Weighted clusters for the spin-1 bilinear-biquadratic model on the bond-decorated triangular lattice, b = −2

Spins 1 sit on the infinite triangular lattice with an extra site on every bond. Its 2D cell has four sites (A, B1 to B3), and B1(1,−1) is B1 shifted by (1,−1) cells. Each cell's six bonds are equivalent, with J = 1: A–B1, A–B1(1,−1), A–B2, A–B2(0,1), A–B3, A–B3(−1,0).
H = Σ J [Sᵢ·Sⱼ + b (Sᵢ·Sⱼ)²] counts each bond once, with b = −2 and ħ = 1. Bound the ground-state energy per site, e.

Bounds are rounded outwards (lower ones down, upper ones up), and a tiny safety margin can shift even round values. Gaps and percentages come from the printed numbers.

Let c be the mean of ⟨S·S⟩ over the bonds and q that of ⟨(S·S)²⟩ over the bonds. Then e = 1.5 c − 3q. One bond has S·S = −2, −1, 1 at total spin 0, 1, 2, with levels −10, −3, −1. Term by term, e ≥ −(3/2) × 10 = −15.0000.

Any state bounds e from above. These repeat a unit along the given cell vectors, perhaps with commuting or disjoint gates on top, so that interval arithmetic can evaluate them on the infinite lattice.
optimized unit | repeated by | e ≤
four unentangled spins | (1,0) (0,1) | −7.5 + 10⁻⁶
two 10-site clusters | (2,−3) (1,1) | −8.1217
two 10-site clusters joined by five 3-site gates | (2,−3) (1,1) | −8.3712

For Anderson's cluster bound, spread one cell's total couplings, 6 for c and −12 for q, over the matching terms in a cluster, to make an operator W. Averaged over its symmetry copies, ⟨W⟩ = 4e in the ground state, so e ≥ λ/4 for its lowest eigenvalue λ. The weights can be tuned, and other terms added with weights that cancel over equivalent places, since neither changes that average. These are six of 37 clusters tried with tuned weights, each the best trade-off of bound and simplicity in its size range, except III, picked as a weaker contrast:
I, A with three of its six neighbours: A, B1, B2, B3
II, A with four of its six neighbours: A, B1, B1(1,−1), B2, B3
III, a hexagon: A, B2, A(0,−1), B1(0,−1), A(−1,0), B3(−1,0)
IV, A with its six neighbours: A, B1, B2, B3, B2(0,1), B3(−1,0), B1(1,−1)
V, A with its six neighbours and one further site: A, B1, B1(1,−1), B2, B3, B2(0,1), B3(−1,0), A(1,−1)
VI, A with its six neighbours and three further sites: A, B1, B1(1,−1), B2, B3, B2(0,1), B3(−1,0), A(1,−1), A(−1,0), A(0,1)

The table has certified lower bounds on e, with the number of free weights in brackets. The gap is from a row's best bound to the best trial state's energy, relative to 4.3712, that state's depth below the infinite-temperature energy −4.
cluster | sites | bonds | equal weights | tuned weights | added pair terms | added four-site terms | gap | seconds
I | 4 | 3 | −9.7232 | none free | none free | none free | 31% | <0.1
II | 5 | 4 | −9.1298 | −9.1298 (4) | −9.1298 (6) | −9.1298 (7) | 17% | 0.1
III | 6 | 6 | −10.4740 | none free | none free | none free | 48% | <0.1
IV | 7 | 6 | −8.5595 | none free | none free | none free | 4.3% | <0.1
V | 8 | 7 | −9.1161 | −8.5547 (8) | −8.5421 (20) | −8.5420 (63) | 3.9% | 5
VI | 10 | 9 | −9.8868 | −8.5464 (4) | −8.5381 (6) | not run | 3.8% | 26
On VI, tuned weights close 88% of the gap from −9.8868 and added pair terms 0.55%. The 5 sites of II beat the 6 of III by 1.3442.

Number the sites of IV from 1 to 7. Equal weights put 1 for c on 1–2, 1–3, 1–4, 1–5, 1–6, 1–7; −2 for q on 1–2, 1–3, 1–4, 1–5, 1–6, 1–7. For total Sᶻ = 3, 4, 5, 6, 7, W's lowest levels are −34.2377, −34.2377, −34.2377, −13.0000, −6.0000, and no other sector goes below the least of them. Interval Cholesky factorization proves W ≥ −34.2378, so e ≥ −8.5595.

The best lower bound is the table's entry for VI with added pair terms, whose certificate isn't printed. So −8.5381 ≤ e ≤ −8.3712, which is 0.8712 to 1.0381 below the unentangled state's −7.5. Diagonalizing 12 sites with periods (1,1) (1,−2) gives an uncertified −8.4824.
uncertified mean | optimum of cluster VI | best trial state | difference × coefficient in e
c | −1.0938 | −1.0683 | 0.0383
q | 2.2991 | 2.2562 | 0.1287
The last column adds up to 0.1670, which differs from cluster VI's gap of 0.1669 owing to rounding.

Retuning cluster V, without added terms, at other values of b gives these bounds, beside its uncertified means:
b | e ≥ | c | q
−3.5 | −13.7610 | −1.06 | 2.32
−3 | −12.0224 | −1.07 | 2.32
−2.5 | −10.2866 | −1.08 | 2.31
−1.5 | −6.8289 | −1.11 | 2.30
−1 | −5.1128 | −1.13 | 2.28
0 | −1.7501 | −1.17 | 2.18
Used as a trial state at another b, the original ground state has energy e + (1.5 q)(b + 2), which can't be below that row's bound. Since e ≤ −8.3712, b = 0 gives q ≥ (−1.7501 + 8.3712)/3 ≥ 2.207 and b = −3.5 gives q ≤ (−13.7610 + 8.3712)/(−2.25) ≤ 2.396.